Raising a lower bound for paired electrons, a few operators at a time: one C=C bond and one C–H σ bond of cycloheptatriene with its C5–H12 bond stretched to 1.25 Å

Cycloheptatriene (C₇H₈, SMILES C1=CC=CC=CC1, with its heavy atoms numbered from the left), with its C5–H12 bond stretched from 1.08 to 1.25 Å. Bond lengths in Å: C5–C6 1.34. We keep 6 electrons in 8 localized RHF/6-31G orbitals, and freeze the other 44. Filled in the mean field: 1 = σ(C5–C6), 2 = σ(C5–H12), 3 = π(C5–C6). Empty: 4 = π*(C5–C6), 5 = σ*(C5–H12), 6 = σ*(C5–C6), 7 = outer p(C5), 8 = outer σ(C6–C5–H12). Outer orbitals lie beyond the valence shells.

We keep only the states in which every orbital is empty or holds a pair (seniority zero), so that each orbital is a pseudospin. Let b_p remove the pair from orbital p, and n_p = b_p†b_p. Operators on different orbitals commute, b_p b_p = 0 and b_p b_p† = 1 − n_p. Then H = Σ ε_p n_p + Σ_(p<q) [V_pq n_p n_q + K_pq (b_p†b_q + b_q†b_p)], where ε is the energy of a pair, V the repulsion of two pairs and K the exchange integral. It is defined by these rounded values, in millihartree, and any others are zero.
ε1 = −5944, ε2 = −4766, ε3 = −4469, ε4 = −3911, ε5 = −3490, ε6 = −3436, ε7 = −2618, ε8 = −2503
V12 = 1550, V13 = 1889, V14 = 1998, V15 = 1625, V16 = 2441, V17 = 1709, V18 = 1673, V23 = 1386, V24 = 1431, V25 = 2095, V26 = 1579, V27 = 1528, V28 = 1617, V34 = 1538, V35 = 1420, V36 = 1900, V37 = 1454, V38 = 1422, V45 = 1476, V46 = 1998, V47 = 1470, V48 = 1448, V56 = 1660, V57 = 1558, V58 = 1598, V67 = 1708, V68 = 1621, V78 = 1356
K12 = 16, K13 = 61, K14 = 25, K15 = 20, K16 = 147, K17 = 15, K18 = 38, K23 = 17, K24 = 21, K25 = 161, K26 = 19, K27 = 12, K28 = 41, K34 = 130, K35 = 12, K36 = 26, K37 = 54, K38 = 27, K45 = 17, K46 = 40, K47 = 67, K48 = 7, K56 = 23, K57 = 12, K58 = 35, K67 = 17, K68 = 22, K78 = 54

E₀ is the lowest energy of this H for 3 pairs. Leaving out states can only raise the energy, so a lower bound for this H is not one for the whole active space. ⟨H⟩ is linear in the moments, the expectation values of normal-ordered products. As H is real, we can take the state to be real, so that a product and its adjoint have the same moment. Minimizing ⟨H⟩ over all values of the moments that meet a chosen set of necessary conditions is a semidefinite program, and gives a lower bound (the moment or sum-of-squares hierarchy, or bootstrap).

The conditions that we impose are:
- Products of occupations have the moments of some probability distribution over determinants with 3 pairs. Any other moment has the box bounds ±0.5.
- The square O†O has ⟨O†O⟩ ≥ 0 for every real combination O of the operators in a chosen basis, so that their moment matrix ⟨A†B⟩ is positive semidefinite. The basis can hold products of b, b† and n on up to two orbitals. The matrix has a block for each change in the number of pairs: b (with nb), b† (with nb†), b†b (with 1, n and nn), bb and b†b†. A moment enters the program when it first appears in H or in a condition, so a larger basis can bring new unknowns. So we test a candidate on the known part of its matrix, leaving out the operators whose products with it are new moments.

This H is small enough to diagonalize, so we do that first. To make a trial state, we take the main kets of the exact lowest state, and optimize and round their amplitudes. This trial state, which we don't normalize, gives an upper bound. Its kets list the orbitals that hold a pair.
ψ = 200|1 2 3⟩ − 35|1 2 4⟩ − 23|1 3 5⟩ − 11|2 3 6⟩ + 4|1 4 5⟩ − 4|1 2 7⟩ − 3|1 3 8⟩ − 2|1 3 4⟩ − 2|1 2 6⟩ + 2|2 4 6⟩ − 2|1 2 8⟩ − 2|2 3 8⟩ + |3 5 6⟩
Its energy is U ≈ −10406.257, and its correlation energy, counted from its first ket, is 52. The orbitals hold 1.99, 1.97, 1.94, 0.06, 0.03, 0.01, 0.00 and 0.00 electrons. By the gap we mean U minus the lower bound, and by a gain or loss a rise or fall of the lower bound. We also use E₀ to judge our progress and decide when to stop.

We start with these operators in the basis:
Block b†: b1†, b2†, b3†, b4†, b5†, b6†, b7†, b8†
The bound is then −10621.8.

At each step we look for single operators or small groups that would rule out the current minimizer, and shortlist them, mainly by cheap estimates that use ψ. We try each candidate by solving again, and keep the one that raises the bound most per operator. Those that we show or work through are picked afterwards: the winner, and a sample that favours large gains and violations. Choices are made before rounding, and ties or very near ties are broken arbitrarily. Gains, losses and computed bounds follow from the rounded gaps, so a very small gain or loss shows as zero. Moments, matrix entries, weights and other diagnostics are each rounded from unrounded values, so they can disagree in the last digits, or show as zero when small. Numbers are computed in floating point unless they are called proved. Proved bounds are rounded outwards, and the windows between them come from the printed numbers, as do percentages. By the minimizer we mean the optimal moments, taken near their analytic centre if they aren't unique.

The dual solution is a certificate: it writes ⟨H⟩ as the bound plus nonnegative terms, such as weighted squares. A term's slack is its value in ψ, so the slacks add up to the gap and show where the bound, or ψ, falls short. In a tight certificate, an operator's square can therefore have a large weight only if the operator nearly annihilates ψ. A certificate's split into squares isn't unique, so squares that we quote in different places can come from different splits. In tables, O combines the new operators, and perhaps some already in the basis, so that its square has a negative average at the minimizer.

Step 1. The gap is 215.5. We try 30 candidates, and show 8.
The off-diagonal moments that lower the minimizer's energy most, relative to ψ, are ⟨b4†b7⟩ = −0.5 (0.00 in ψ; coefficient 134 in ⟨H⟩, counting every term with this moment), ⟨b7†b8⟩ = −0.5 (0.00 in ψ; coefficient 108 in ⟨H⟩), ⟨b4†b6⟩ = −0.5 (0.00 in ψ; coefficient 80 in ⟨H⟩) and ⟨b5†b8⟩ = −0.5 (0.00 in ψ; coefficient 70 in ⟨H⟩).
add | O | ⟨O†O⟩ | in ψ | gain
n4, b4†b7 | n4 + b4†b7 | −1.0 | 0.04 | 48.3
n7, b7†b8 | n7 + b7†b8 | −1.0 | <0.01 | 43.0
b4, b7 | b4 + b7 | −1.0 | 0.04 | 48.2
n7b4† | n7b4† + 0.4 b7† | −0.24 | 0.16 | 45.8
n6b7† | n6b7† + 0.2 b6† | −0.048 | 0.043 | 0.7
n7b8† | n7b8† + 0.4 b7† | −0.24 | 0.16 | 40.7
n7b8†, n8b7† | n7b8† + n8b7† | −1.0 | <0.01 | 43.0
n8b7† | n8b7† + 0.4 b8† | −0.24 | 0.16 | 40.9
We keep n7b4†. The new certificate has n7b4† in the square of n7b4† + 0.05 b7†, with weight 972, and its cross terms with n7b4† supply 99 of the coefficient 134 of ⟨b4†b7⟩ in ⟨H⟩.

Step 2. The gap is 169.7. We try 30 candidates, and show 10.
Terms with most slack, taking at most one from each block: the square of b1† + 0.76 b6† + 0.56 b3† + 0.52 b5† + … with weight 59 has 72; 85(0.5 + ⟨b7†b8⟩) has 43.
(a) The minimizer has ⟨b7†b8⟩ = −0.5 (0.00 in ψ; coefficient 108 in ⟨H⟩), ⟨n8⟩ = 0 and ⟨n7n8⟩ = 0. For O = n8b7† + 0.4 b8†,
⟨O†O⟩ = [⟨n8⟩ − ⟨n7n8⟩] + 0.16[1 − ⟨n8⟩] + 0.8⟨b7†b8⟩ = 0.00 + 0.16 − 0.40 = −0.24, against 0.16 in ψ.
Adding n8b7† would bring in 6 new moments, and constrain ⟨b7†b8⟩, whose box-bound term has slack 43. It gains 41.3.
(b) The minimizer has ⟨n7⟩ = 0.00. For O = n7b8† + n8b7†,
⟨O†O⟩ = [⟨n7⟩ − ⟨n7n8⟩] + [⟨n8⟩ − ⟨n7n8⟩] + 2⟨b7†b8⟩ = 0.00 + 0.00 − 1.00 = −1.00, against less than 0.01 in ψ.
Adding n7b8† and n8b7† would bring in 11 new moments, and constrain ⟨b7†b8⟩, whose box-bound term has slack 43. They gain 42.9, and separately they gain 36.6 and 41.3.
(c) For O = b8†b7 + n8,
⟨O†O⟩ = [⟨n7⟩ − ⟨n7n8⟩] + ⟨n8⟩ + 2⟨b7†b8⟩ = 0.00 + 0.00 − 1.00 = −1.00, against less than 0.01 in ψ.
Adding b8†b7 and n8 would constrain ⟨b7†b8⟩, whose box-bound term has slack 43. They gain 42.9.
Gains from other candidates: b6, b7 and b8 → 56.4; b7 and b8 → 42.9; n6b4† → 26.5; n6b5† → 3.3; n5b7† → 1.1; n7b6† → 2.3; n7b8† → 36.6.
We keep n8b7†. The new certificate has n8b7† in the square of n8b7† + 0.05 b8† + …, with weight 941, and its cross terms with n8b7† supply 88 of the coefficient 108 of ⟨b7†b8⟩ in ⟨H⟩.

Step 3. The gap is 128.4. We try 31 candidates, and show 8.
(a) The minimizer has ⟨b6†b7⟩ = −0.5 (0.00 in ψ; coefficient 34 in ⟨H⟩), ⟨n6⟩ = 0, ⟨n7⟩ = 0.00 and ⟨n6n7⟩ = 0. For O = n6b7† + n7b6†,
⟨O†O⟩ = [⟨n6⟩ − ⟨n6n7⟩] + [⟨n7⟩ − ⟨n6n7⟩] + 2⟨b6†b7⟩ = 0.00 + 0.00 − 1.00 = −1.00, against less than 0.01 in ψ.
Adding n6b7† and n7b6† would bring in 11 new moments. They gain 3.9, and separately they gain 3.7 and 3.3.
(b) The minimizer has ⟨b4†b6⟩ = −0.5 (0.00 in ψ; coefficient 80 in ⟨H⟩) and ⟨n4n6⟩ = 0. For O = n6b4† + 0.4 b6†,
⟨O†O⟩ = [⟨n6⟩ − ⟨n4n6⟩] + 0.16[1 − ⟨n6⟩] + 0.8⟨b4†b6⟩ = 0.00 + 0.16 − 0.40 = −0.24, against 0.16 in ψ.
Adding n6b4† would bring in 7 new moments. It gains 25.3.
Gains from other candidates: n5 and b5†b8 → 22.5; b7†b4 and b7†b6 → 26.8; b8†b5 and n8 → 22.5; b5 and b8 → 22.5; n4b6† → 14.3; n7b8† → 1.6.
We keep n6b4†.

Step 4. The gap is 103.1. We try 29 candidates, and show 9.
(a) The minimizer has ⟨b5†b8⟩ = −0.5 (0.00 in ψ; coefficient 70 in ⟨H⟩), ⟨n5⟩ = 0.00 and ⟨n5n8⟩ = 0. For O = n5b8† + 0.4 b5†,
⟨O†O⟩ = [⟨n5⟩ − ⟨n5n8⟩] + 0.16[1 − ⟨n5⟩] + 0.8⟨b5†b8⟩ = 0.00 + 0.16 − 0.40 = −0.24, against 0.17 in ψ.
Adding n5b8† would bring in 8 new moments. It gains 14.4.
(b) The minimizer has ⟨n8⟩ = 0.00. For O = n8b5† + 0.4 b8†,
⟨O†O⟩ = [⟨n8⟩ − ⟨n5n8⟩] + 0.16[1 − ⟨n8⟩] + 0.8⟨b5†b8⟩ = 0.00 + 0.16 − 0.40 = −0.24, against 0.16 in ψ.
Adding n8b5† would bring in 7 new moments. It gains 16.2.
(c) The minimizer has ⟨b5†b6⟩ = −0.43 (0.00 in ψ; coefficient 46 in ⟨H⟩) and ⟨n5n6⟩ = 0. For O = n5b6† + 0.4 b5†,
⟨O†O⟩ = [⟨n5⟩ − ⟨n5n6⟩] + 0.16[1 − ⟨n5⟩] + 0.8⟨b5†b6⟩ = 0.000 + 0.160 − 0.344 = −0.184, against 0.17 in ψ.
Adding n5b6† would bring in 8 new moments. It gains 3.1.
Gains from other candidates: n5 and b5†b8 → 18.6; b5, b6 and b8 → 47.1; b5 and b8 → 18.6; n5b4† → 9.3; n5b8† and n8b5† → 18.7; n7b8† → 1.4.
We keep n8b5†.

Step 5. The gap is 86.9. We try 31 candidates, and show 12.
Terms with most slack: the square of b1† + 0.63 b3† + 0.56 b6† + 0.41 n7b4† + … with weight 82 has 50.
(a) The minimizer has ⟨b6†b7⟩ = −0.5 (0.00 in ψ; coefficient 34 in ⟨H⟩), ⟨n6⟩ = 0.00, ⟨n7⟩ = 0.00 and ⟨n6n7⟩ = 0. For O = n6b7† + n7b6†,
⟨O†O⟩ = [⟨n6⟩ − ⟨n6n7⟩] + [⟨n7⟩ − ⟨n6n7⟩] + 2⟨b6†b7⟩ = 0.00 + 0.00 − 1.00 = −1.00, against less than 0.01 in ψ.
Adding n6b7† and n7b6† would bring in 12 new moments. They gain 7.7, and separately they gain 5.3 and 7.5.
(b) The minimizer has ⟨b6†b8⟩ = −0.5 (0.00 in ψ; coefficient 44 in ⟨H⟩) and ⟨n8⟩ = 0.00. For O = b6 + b8,
⟨O†O⟩ = ⟨n6⟩ + ⟨n8⟩ + 2⟨b6†b8⟩ = 0.00 + 0.00 − 1.00 = −1.00, against less than 0.01 in ψ.
Adding b6 and b8 gains 12.8.
(c) The minimizer has ⟨b4†b5⟩ = −0.5 (0.00 in ψ; coefficient 34 in ⟨H⟩), ⟨n4⟩ = 0.04 and ⟨n4n5⟩ = 0.00. For O = n4b5† + 0.4 b4†,
⟨O†O⟩ = [⟨n4⟩ − ⟨n4n5⟩] + 0.16[1 − ⟨n4⟩] + 0.8⟨b4†b5⟩ = 0.04 + 0.15 − 0.40 = −0.21, against 0.19 in ψ.
Adding n4b5† would bring in 7 new moments. It gains 6.4.
Gains from other candidates: n6 and b6†b8 → 12.8; b8†b5, b8†b6 and n8 → 29.4; b5, b6 and b8 → 31.1; n8b4† → 1.2; n5b8† → 2.5; n6b7† → 5.3; n6b8† → 12.9; n6b8† and n8b6† → 12.9; n8b6† → 10.4.
We keep n6b8†.

Step 6. The gap is 74.0. We try 31 candidates, and show 10.
(a) The minimizer has ⟨b6†b7⟩ = −0.5 (0.00 in ψ; coefficient 34 in ⟨H⟩) and ⟨b5†b6⟩ = −0.5 (0.00 in ψ; coefficient 46 in ⟨H⟩). For A = b8†b6, B = b8†b5 and C = b8†b7,
⟨A†A⟩ = ⟨n6⟩ − ⟨n6n8⟩ = 0.00
⟨A†B⟩ = ⟨b5†b6⟩ − ⟨n8b5†b6⟩ = −0.50, ⟨B†B⟩ = ⟨n5⟩ − ⟨n5n8⟩ = 0.00
⟨A†C⟩ = ⟨b6†b7⟩ − ⟨n8b6†b7⟩ = −0.50, ⟨B†C⟩ = ⟨b5†b7⟩ − ⟨n8b5†b7⟩ = −0.30, ⟨C†C⟩ = ⟨n7⟩ − ⟨n7n8⟩ = 0.00
So O = A + 0.9B + 0.9C has ⟨O†O⟩ = −2.3, against 0.01 in ψ.
Adding b8†b5, b8†b6 and b8†b7 gains 35.7.
(b) The minimizer has ⟨b5†b6⟩ = −0.5 (0.00 in ψ; coefficient 46 in ⟨H⟩), ⟨n5⟩ = 0.00 and ⟨n6⟩ = 0.00. For O = b5 + b6,
⟨O†O⟩ = ⟨n5⟩ + ⟨n6⟩ + 2⟨b5†b6⟩ = 0.00 + 0.00 − 1.00 = −1.00, against 0.02 in ψ.
Adding b5 and b6 gains 13.6.
(c) The minimizer has ⟨n5n6⟩ = 0. For O = n6b5† + 0.4 b6†,
⟨O†O⟩ = [⟨n6⟩ − ⟨n5n6⟩] + 0.16[1 − ⟨n6⟩] + 0.8⟨b5†b6⟩ = 0.00 + 0.16 − 0.40 = −0.24, against 0.16 in ψ.
Adding n6b5† would bring in 6 new moments. It gains 12.4.
Gains from other candidates: b6†b5 and n6 → 13.6; b5, b6 and b7 → 36.5; n4b5† → 6.4; n5b6† → 11.5; n5b8† → 3.5; n6b7† and n7b6† → 8.8; n7b8† → 5.3.
We keep n6b5†.

Step 7. The gap is 61.6. We try 30 candidates, and show 13.
Terms with most slack: the square of b1† + 0.67 b3† + 0.54 n8b7† + 0.48 n6b4† + … with weight 299 has 14; 25(0.5 + ⟨b6†b7⟩) has 12; 24(0.5 + ⟨b4†b5⟩) has 12.
(a) The minimizer has ⟨b6†b7⟩ = −0.5 (0.00 in ψ; coefficient 34 in ⟨H⟩), ⟨n7⟩ = 0.00 and ⟨n6n7⟩ = 0. For O = n7b6† + 0.4 b7†,
⟨O†O⟩ = [⟨n7⟩ − ⟨n6n7⟩] + 0.16[1 − ⟨n7⟩] + 0.8⟨b6†b7⟩ = 0.00 + 0.16 − 0.40 = −0.24, against 0.16 in ψ.
Adding n7b6† would bring in 6 new moments, and constrain ⟨b6†b7⟩, whose box-bound term has slack 12. It gains 13.1.
(b) The minimizer has ⟨b5†b7⟩ = −0.5 (0.00 in ψ; coefficient 24 in ⟨H⟩), ⟨n5⟩ = 0.00 and ⟨n5n7⟩ = 0. For O = n5b7† + 0.4 b5†,
⟨O†O⟩ = [⟨n5⟩ − ⟨n5n7⟩] + 0.16[1 − ⟨n5⟩] + 0.8⟨b5†b7⟩ = 0.00 + 0.16 − 0.40 = −0.24, against 0.17 in ψ.
Adding n5b7† would bring in 8 new moments, and constrain ⟨b5†b7⟩, whose box-bound term has slack 9. It gains 9.9.
(c) The minimizer has ⟨n6⟩ = 0.00, ⟨n6n8⟩ = 0.00, ⟨n7n8⟩ = 0 and ⟨n8b6†b7⟩ = 0.01. For O = b8†b6 + b8†b7,
⟨O†O⟩ = [⟨n6⟩ − ⟨n6n8⟩] + [⟨n7⟩ − ⟨n7n8⟩] + 2[⟨b6†b7⟩ − ⟨n8b6†b7⟩] = 0.00 + 0.00 − 1.02 = −1.02, against less than 0.01 in ψ.
Adding b8†b6 and b8†b7 would constrain ⟨b6†b7⟩, whose box-bound term has slack 12. They gain 13.2.
Gains from other candidates: n6 and b6†b7 → 13.3; b7†b6 and n7 → 13.3; b6 and b7 → 13.3; n5b4† → 11.5; n8b4† → 0.5; n5b6† → 1.3; n7b5† → 9.6; n5b8† → 3.3; n6b7† → 13.0; n6b7† and n7b6† → 13.4.
We keep n7b6†.

Step 8. The gap is 48.5. We try 32 candidates, and show 12.
(a) The minimizer has ⟨b4†b5⟩ = −0.5 (0.00 in ψ; coefficient 34 in ⟨H⟩), ⟨n4⟩ = 0.04 and ⟨n5⟩ = 0.00. For O = b4 + b5,
⟨O†O⟩ = ⟨n4⟩ + ⟨n5⟩ + 2⟨b4†b5⟩ = 0.04 + 0.00 − 1.00 = −0.96, against 0.04 in ψ.
Adding b4 and b5 would constrain ⟨b4†b5⟩, whose box-bound term has slack 12.4. They gain 12.2.
(b) The minimizer has ⟨n4n5⟩ = 0. For O = n5b4† + 0.4 b5†,
⟨O†O⟩ = [⟨n5⟩ − ⟨n4n5⟩] + 0.16[1 − ⟨n5⟩] + 0.8⟨b4†b5⟩ = 0.00 + 0.16 − 0.40 = −0.24, against 0.17 in ψ.
Adding n5b4† would bring in 9 new moments, and constrain ⟨b4†b5⟩, whose box-bound term has slack 12.4. It gains 11.2.
Gains from other candidates: b6†b4 and b6†b5 → 12.2; b7†b4 and b7†b5 → 12.8; b8†b4, b8†b5 and b8†b7 → 24.9; n4b5† → 9.0; n4b6† → 2.1; n5b6† → 1.0; n5b7† → 9.7; n5b7† and n7b5† → 10.3; n7b5† → 9.6; n8b6† → 0.8.
We keep n5b4†.

If a square averages to −v at the minimizer, forcing it up to zero should raise the bound by about kv²/2, where k is its stiffness. A new operator often gains more than that, since it allows other squares too. One extra solve gives the stiffness of every square: 1/k = gᵀ(∇²Φ)⁻¹g, where g is the gradient of that average with respect to the independent moments, and Φ = −μ Σ log det is the interior-point solver's barrier, summed over the blocks and scalar inequalities, at the central path's point with μ = gap/200. These estimates can be a poor guide, so we leave them out at steps where box bounds account for much of the gap, and out of a step's table, or its set of worked examples, if that has an estimate far above the gap.

Step 9. The gap is 37.3. We try 30 candidates, and show 9.
Terms with most slack: the square of b1† + 0.72 b3† + 0.61 n8b7† + 0.57 b2† + … with weight 317 has 11; 18(0.5 + ⟨b5†b7⟩) has 9.
(a) The minimizer has ⟨b5†b7⟩ = −0.5 (0.00 in ψ; coefficient 24 in ⟨H⟩), ⟨n7⟩ = 0.00 and ⟨n5n7⟩ = 0. For O = n7b5† + 0.4 b7†,
⟨O†O⟩ = [⟨n7⟩ − ⟨n5n7⟩] + 0.16[1 − ⟨n7⟩] + 0.8⟨b5†b7⟩ = 0.00 + 0.16 − 0.40 = −0.24, against 0.16 in ψ.
Adding n7b5† would bring in 5 new moments, and give the enlarged matrix the lowest eigenvalue −0.24, whose eigenvector's square has stiffness 2000, which suggests a gain of 58, except that a gain can't exceed the gap. It gains 9.9.
(b) The minimizer has ⟨n5⟩ = 0.01. For O = n5b7† + 0.4 b5†,
⟨O†O⟩ = [⟨n5⟩ − ⟨n5n7⟩] + 0.16[1 − ⟨n5⟩] + 0.8⟨b5†b7⟩ = 0.01 + 0.16 − 0.40 = −0.23, against 0.17 in ψ.
Adding n5b7† would bring in 7 new moments, and give eigenvalue −0.24 and stiffness 1900, so we expect 55, except that a gain can't exceed the gap. It gains 9.0.
Gains from other candidates: b8†b5 and b8†b7 → 9.3; b5 and b7 → 9.2; n4b5† → 1.8; n4b6† → 2.1; n5b7† and n7b5† → 10.3; n6b7† → 0.4; n7b8† → 4.5.
We keep n7b5†.

Step 10. The gap is 27.44. We try 31 candidates, and show 11.
Terms with most slack: the square of b1† + 0.73 b3† + 0.56 b2† + 0.55 n8b7† + … with weight 326 has 11.
(a) The minimizer has ⟨b5†b7⟩ = −0.029 (0.000 in ψ; coefficient 24 in ⟨H⟩), ⟨n5⟩ = 0.011, ⟨n7⟩ = 0.004 and ⟨n5n7⟩ = 0. For O = n7b5† + 0.9 n5b7†,
⟨O†O⟩ = [⟨n7⟩ − ⟨n5n7⟩] + 0.81[⟨n5⟩ − ⟨n5n7⟩] + 1.8⟨b5†b7⟩ = 0.004 + 0.009 − 0.052 = −0.039, against 0.011 in ψ.
Adding n5b7† would bring in 7 new moments, and give eigenvalue −0.025 and stiffness 1200, so we expect 0.38. It gains 0.40.
(b) The minimizer has ⟨b4†b8⟩ = −0.25 (0.00 in ψ; coefficient 14 in ⟨H⟩), ⟨n4⟩ = 0.03, ⟨n8⟩ = 0.00 and ⟨n4n8⟩ = 0.00. For O = n8b4† + 0.9 n4b8†,
⟨O†O⟩ = [⟨n8⟩ − ⟨n4n8⟩] + 0.81[⟨n4⟩ − ⟨n4n8⟩] + 1.8⟨b4†b8⟩ = 0.00 + 0.02 − 0.45 = −0.43, against 0.028 in ψ.
Adding n4b8† and n8b4† would bring in 14 new moments, and give eigenvalue −0.29 and stiffness 6.2, so we expect 0.26. They gain 1.00, and separately they gain 0.18 and 0.90.
(c) The minimizer has ⟨b4†b7⟩ = −0.062 (0.00 in ψ; coefficient 134 in ⟨H⟩) and ⟨n4n7⟩ = 0. For O = n7b4† + 0.8 n4b7†,
⟨O†O⟩ = [⟨n7⟩ − ⟨n4n7⟩] + 0.64[⟨n4⟩ − ⟨n4n7⟩] + 1.6⟨b4†b7⟩ = 0.004 + 0.019 − 0.099 = −0.076, against 0.025 in ψ.
Adding n4b7† would bring in 9 new moments, and give eigenvalue −0.049 and stiffness 2800, so we expect 3.4. It gains 3.80.
Gains from other candidates: b6†b7 and b6†b8 → 3.53; b8†b7 and n8 → 3.57; b7 and b8 → 3.55; n4b5† → 1.34; n4b6† → 1.96; n8b4† → 0.90; n5b6† → 0.93; n7b8† → 3.66.
We keep n4b7†.

Step 11. The gap is 23.64. We try 31 candidates, and show 7.
Off the diagonal, the energy is lowered most by ⟨b1†b6⟩ = −0.089 (−0.055 in ψ; coefficient 294 in ⟨H⟩), ⟨b7†b8⟩ = −0.05 (0.00 in ψ; coefficient 108 in ⟨H⟩) and ⟨b3†b7⟩ = −0.07 (−0.02 in ψ; coefficient 108 in ⟨H⟩).
add | lowest eigenvector of the enlarged matrix | eigenvalue −v | eigenvector's square in ψ | k | kv²/2 | gain
b7†b4, b7†b5, b7†b6 | 0.6 b7†b5 + 0.6 b7†b4 + 0.5 b7†b6 | −0.11 | 0.018 | 1200 | 7.3 | 4.72
b4, b5, b6 | 0.6 b5 + 0.6 b4 + 0.5 b6 | −0.11 | 0.018 | 1200 | 7.3 | 4.70
n4b6† | 0.8 n6b4† + 0.6 n4b6† + 0.08 n5b4† + 0.03 b4† + … | −0.039 | 0.017 | 2600 | 2.0 | 2.06
n4b8† | 0.8 n4b8† + 0.5 n8b7† + 0.4 n4b7† + 0.2 b4† + … | −0.12 | 0.079 | 28 | 0.20 | 0.16
n8b4† | 0.9 n8b4† + 0.3 b8† + 0.2 n8b7† + 0.2 n4b7† + … | −0.081 | 0.083 | 41 | 0.13 | 0.85
n5b8† | 0.7 n5b8† + 0.7 n8b5† + 0.3 n7b5† + 0.1 n5b4† + … | −0.039 | 0.011 | 2000 | 1.5 | 1.16
n7b8† | 0.7 n7b8† + 0.5 n8b7† + 0.4 n4b7† + 0.2 n7b5† + … | −0.083 | 0.012 | 150 | 0.52 | 2.94
We keep n7b8†.

Step 12. The gap is 20.70. We try 31 candidates, and show 10.
add | eigenvector | −v | in ψ | k | kv²/2 | gain
b4, b5 | 0.7 b5 + 0.7 b4 | −0.087 | 0.022 | 1100 | 4.2 | 1.84
b4, b5, b6 | 0.6 b5 + 0.6 b4 + 0.5 b6 | −0.12 | 0.019 | 1200 | 8.6 | 4.78
n4b2† | 0.7 n4b2† − 0.6 n5b4† + 0.3 b2† − 0.03 n6b4† + … | −0.010 | 0.0066 | 22000 | 1.1 | 0.88
n4b5† | 0.7 n5b4† + 0.7 n4b5† + 0.07 b4† + 0.06 b5† + … | −0.095 | 0.033 | 850 | 3.8 | 2.07
n4b6† | 0.8 n6b4† + 0.6 n4b6† + 0.03 n5b4† + 0.03 b4† + … | −0.041 | 0.017 | 2400 | 2.0 | 2.26
n4b8†, n8b4† | 0.7 n8b4† + 0.6 n4b8† + 0.3 b4† + 0.3 b8† + … | −0.68 | 0.17 | 6.5 | 1.5 | 1.62
n8b4† | 0.9 n8b4† + 0.4 b8† + 0.2 b4† + 0.04 n8b5† + … | −0.24 | 0.22 | 23 | 0.66 | 1.62
n5b6† | 0.7 n6b5† + 0.6 n5b6† + 0.1 n8b5† + 0.1 n5b4† + … | −0.025 | 0.0094 | 1200 | 0.38 | 0.44
n6b7† | 0.7 n6b7† + 0.7 n7b6† + 0.2 n7b5† + 0.2 n6b5† + … | −0.025 | 0.0033 | 1000 | 0.31 | 0.49
b2b5, b4b5 | 0.7 b2b5 − 0.7 b4b5 | −0.014 | 0.0002 | 28000 | 2.7 | 2.02
We keep n4b6†.

Steps 13 to 20, showing only what we keep:
step | gap | add | O | ⟨O†O⟩ | in ψ | gain
13 | 18.44 | n4b5† | n5b4† + 0.9 n4b5† | −0.16 | 0.038 | 2.26
14 | 16.18 | n6b1† | n6b1† + 0.1 b6† | −0.0072 | 0.0020 | 2.10
15 | 14.08 | b7†b5, b7†b6, b7†b8 | b7†b6 + 0.9 b7†b8 + 0.7 b7†b5 | −0.18 | 0.013 | 3.79
16 | 10.29 | b7†b4 | b7†b4 + b7†b8 | −1.0 | 0.03 | 1.71
17 | 8.58 | b7†b3 | b7†b4 + 0.9 b7†b5 + 0.2 b7†b3 | −0.024 | 0.013 | 1.55
18 | 7.03 | n7 | b7†b6 + n7 | −0.060 | 0.0039 | 4.10
19 | 2.928 | b7†b2 | b7†b5 + 0.8 b7†b6 + 0.1 b7†b2 | −0.0073 | 0.0022 | 0.688
20 | 2.240 | n7b3† | b2† + n7b3† | −0.47 | 0.014 | 0.298

With 22 operators added, the bound is −10408.199 and the gap is 1.942. We stop here to keep the program small.

Gains from completing one block: b†b → 1.407; b → 1.407; b† → 1.155; bb → 0.418; b†b† → 0.094.
Putting every allowed operator into the basis would leave a gap of 0.535.

To see which of the first 18 choices still matter, we take each out of the final basis in turn:
operators | gain when added | loss if removed now
n7b4† | 45.8 | 0.212
n8b7† | 41.3 | 0.002
n6b4† | 25.3 | 0.013
n8b5† | 16.2 | 0.005
n6b8† | 12.9 | 0.003
n6b5† | 12.4 | 0.002
n7b6† | 13.1 | 2.92
n5b4† | 11.2 | 0.000
n7b5† | 9.9 | 0.661
n4b7† | 3.80 | 0.001
n7b8† | 2.94 | 1.96
n4b6† | 2.26 | 0.001
n4b5† | 2.26 | 0.000
n6b1† | 2.10 | 4.99
b7†b5, b7†b6, b7†b8 | 3.79 | 9.58
b7†b4 | 1.71 | 4.16
b7†b3 | 1.55 | 2.88
n7 | 4.10 | 3.28

For a proof in whole numbers, we take the conditions that we chose, and leave out operators or split blocks wherever that loses little. We then search for whole numbers near their sum-of-squares certificate for 10⟨H⟩, by lattice reduction and simulated annealing. Each Gram matrix Z below is given by its lower triangle. It is positive semidefinite, since in Gaussian elimination every pivot is positive, and so Σ Z_AB ⟨A†B⟩ ≥ 0.

b7†b8: 10635
n7: 531 5230
b7†b5: 323 110 1417
b7†b4: 45 641 139 565
b7†b6: 194 161 201 358 283
b7†b3: 160 253 50 121 75 31
b7†b2: 218 54 179 31 35 12 26
Pivots: 10635, 5203, 1405, 475, 31, 0.07, 0.04

n7b3†: 17794
b1†: 0 14965
b2†: 12 160 12622
n6b1†: 0 58 0 10097
b3†: −6619 610 158 0 6792
n7b4†: 2607 0 31 0 −1335 855
n7b6†: 492 123 35 −123 −260 431 444
n7b8†: 273 0 218 0 0 62 194 391
n7b5†: 301 0 179 0 −238 177 200 305 347
b4†: −1151 250 179 0 1179 −231 −46 0 −38 208
b5†: −13 200 1431 0 70 0 4 20 14 31 165
b6†: −157 865 155 605 185 −27 −5 0 −3 42 29 91
b8†: −113 380 192 0 110 −17 0 0 −2 25 27 26 14
b7†: 287 150 66 0 0 27 0 5 0 2 10 9 4 9
Pivots: 17794, 14965, 12620, 10097, 4303, 442, 146, 195, 61, 0.04, 0.06, 0.08, 0.008, 0.01

Subtract the averages of all these from 10⟨H⟩. For example, these coefficients of 10⟨H⟩ split as follows:
⟨b1†b6⟩: 2940 = 2940 (b†)
⟨b1†b8⟩: 760 = 760 (b†)
⟨b2†b5⟩: 3220 = 358 (b†b) + 2862 (b†)
⟨b2†b8⟩: 820 = 436 (b†b) + 384 (b†)
⟨b3†b4⟩: 2600 = 242 (b†b) + 2358 (b†)
⟨b3†b7⟩: 1080 = 506 (b†b) + 574 (b†)
The part of the remainder that has only occupations is −34866 − 44475⟨n1⟩ − 35064⟨n2⟩ − 37929⟨n3⟩ − 39467⟨n4⟩ − 36152⟨n5⟩ − 44765⟨n6⟩ − 37550⟨n7⟩ − 35651⟨n8⟩ + 15500⟨n1n2⟩ + 18890⟨n1n3⟩ + 19980⟨n1n4⟩ + 16250⟨n1n5⟩ + 34623⟨n1n6⟩ + 17090⟨n1n7⟩ + 16730⟨n1n8⟩ + 13860⟨n2n3⟩ + 14310⟨n2n4⟩ + 20950⟨n2n5⟩ + 15790⟨n2n6⟩ + 15306⟨n2n7⟩ + 16170⟨n2n8⟩ + 15380⟨n3n4⟩ + 14200⟨n3n5⟩ + 19000⟨n3n6⟩ + 19127⟨n3n7⟩ + 14220⟨n3n8⟩ + 14760⟨n4n5⟩ + 19980⟨n4n6⟩ + 15658⟨n4n7⟩ + 14480⟨n4n8⟩ + 16600⟨n5n6⟩ + 17372⟨n5n7⟩ + 15980⟨n5n8⟩ + 17797⟨n6n7⟩ + 16210⟨n6n8⟩ + 24586⟨n7n8⟩.
Its lowest values on determinants are −104084 on n1n2n3, −104082 on n1n2n4, −104082 on n1n3n5, −104082 on n2n4n6, −104079 on n4n6n8 and −104074 on n3n4n5.
Every other moment cancels.
So E₀ ≥ −104084/10. The computed bound was −10408.199, so this shorter proof gives up 0.201.

With the trial state, we have proved −10408.400 ≤ E₀ ≤ −10406.256, a window of 2.144, or 4.1% of ψ's correlation energy. Our earlier diagonalization gave E₀ ≈ −10406.791, so the lower bound is off by 1.609 and the upper by 0.535.